Counting the bound states of a sech-type well in four-dimensional hyperbolic space

(a) A particle in four-dimensional hyperbolic space of curvature −1 has H = −∇² + V with V = −8 sech²r + 4 sech⁶r (ħ²/2m = 1), where r is the distance from a fixed point. How many levels E₀ < E₁ < … lie below the continuum among radial states? Also enclose the highest of them.
(b) As in (a), with V = −20 sech²r + 4 sech⁶r.

Bounds are rounded outwards (lower ones down, upper ones up). Gaps and percentages come from the rounded numbers as printed.

(a) All levels below are those among radial states. Here ∇²ψ = ψ″ + 3ψ′ coth r, with weight sinh³r. Put y = sech²r ∈ (0, 1], so that y′ = −2y tanh r, tanh²r = 1 − y and V = 4y³ − 8y. The continuum starts at 9/4, which is also the min–max value of any level that doesn't exist.

The Pöschl–Teller potential V₀ = −12y has levels eₙ = 9/4 − (3/2 − 2n)² for n < 3/4, and a continuum from 9/4. Since
  V − V₀ = 4y + 4y³ ≥ 0
min–max gives E₁ ≥ 9/4. So there is at most one level among radial states.

The state ψ = (sech r)^a has ⟨yⁿ⁺¹⟩/⟨yⁿ⟩ = (2a + 2n − 3)/(2a + 2n + 1), and kinetic energy 4a²/(2a + 1). So ⟨H⟩ = 4a²/(2a + 1) − 8(2a − 3)/(2a + 1) + 4(2a − 1)(2a − 3)/((2a + 3)(2a + 5)), which has a minimum near a = 2.11, and a = 13/6 gives E₀ ≤ 169/48 − 2 + 20/77 = 6581/3696 < 1.781. That is below 9/4, so the count among radial states is exactly one.

For real W(r), integrating ‖ψ′ + Wψ‖² by parts gives H = A†A + U, with A = d/dr + W and U = V + div W − W², where div W = W′ + 3W coth r. As A†A ≥ 0, E₀ ≥ inf U, and a number lies under U if the difference can be written with no negative term. With W = (a + by) tanh r, U = 3a − a² + (a² − 2ab + a + b − 8)y + (2ab − b² + 3b)y² + (b² + 4)y³, and inf U is largest near a = 2.23 and b = −0.461. For W = (67/30 − y/2) tanh r,
  div W = 67/10 + 26y/15 − 3y²/2 and W² = 4489/900 − 6499y/900 + 149y²/60 − y³/4
  U = 1541/900 + 859y/900 − 239y²/60 + 17y³/4
  U − 1541/900 = 859y/900 − 239y²/60 + 17y³/4 = (17/4)y(y − 239/510)² + 1291y/61200 ≥ 0
so E₀ ≥ 1541/900 > 1.712.

So 1.712 ≤ E₀ ≤ 1.781, a gap of 14% of its binding energy (0.479). Numerically (uncertified) E₀ ≈ 1.7706. On the same scale the lower bound misses it by 12%, and the upper by 2.2%.

(b) Put y = sech²r ∈ (0, 1], so that y′ = −2y tanh r, tanh²r = 1 − y and V = 4y³ − 20y.

The Pöschl–Teller potential V₀ = −20y has levels eₙ = 9/4 − (5/2 − 2n)² for n < 5/4, and a continuum from 9/4. Since
  V − V₀ = 4y³ ≥ 0
min–max gives E₂ ≥ 9/4. So there are at most two levels among radial states.

Take φ = (sech r)^(7/4) and the orthogonal χ = (y − 1/9)φ. Matrix elements are taken as (g, Hh) = ∫(g′h′ + Vgh). Averaging over the normalized φ², ⟨yⁿ⁺¹⟩/⟨yⁿ⟩ = (4n + 1)/(4n + 9), so ⟨y⟩ = 1/9, ⟨y²⟩ = 5/117, ⟨y³⟩ = 5/221, ⟨y⁴⟩ = 5/357 and ⟨y⁵⟩ = 1/105. Then
  (φ, Hφ) = ⟨49/16 − 369y/16 + 4y³⟩ = 49/16 − 41/16 + 20/221 = 261/442
  (φ, Hχ) = ⟨−49/144 + 73y/8 − 425y²/16 − 4y³/9 + 4y⁴⟩ = −49/144 + 73/72 − 2125/1872 − 20/1989 + 20/357 = −5786/13923
  (χ, Hχ) = ⟨49/1296 − 251y/144 + 2875y²/144 − 44081y³/1296 − 8y⁴/9 + 4y⁵⟩ = 49/1296 − 251/1296 + 14375/16848 − 12965/16848 − 40/3213 + 4/105 = −29152/626535
  ‖χ‖² = ⟨1/81 − 2y/9 + y²⟩ = 1/81 − 2/81 + 5/117 = 32/1053
The Ritz values solve (E − 261/442)(E + 911/595) = 8369449/1472744, so E₀ ≤ −14551/30940 − √((32821/30940)² + 8369449/1472744) < −3.079 and E₁ ≤ −14551/30940 + √((32821/30940)² + 8369449/1472744) < 2.139. That is below 9/4, so the count among radial states is exactly two.

With the same comparison to V₀ = −20y, min–max gives E₁ ≥ 2.

So 2.000 ≤ E₁ ≤ 2.139, a gap of 117% of its binding energy (0.119). Numerically (uncertified) E₁ ≈ 2.1309. On the same scale the lower bound misses it by 110%, and the upper by 6.8%.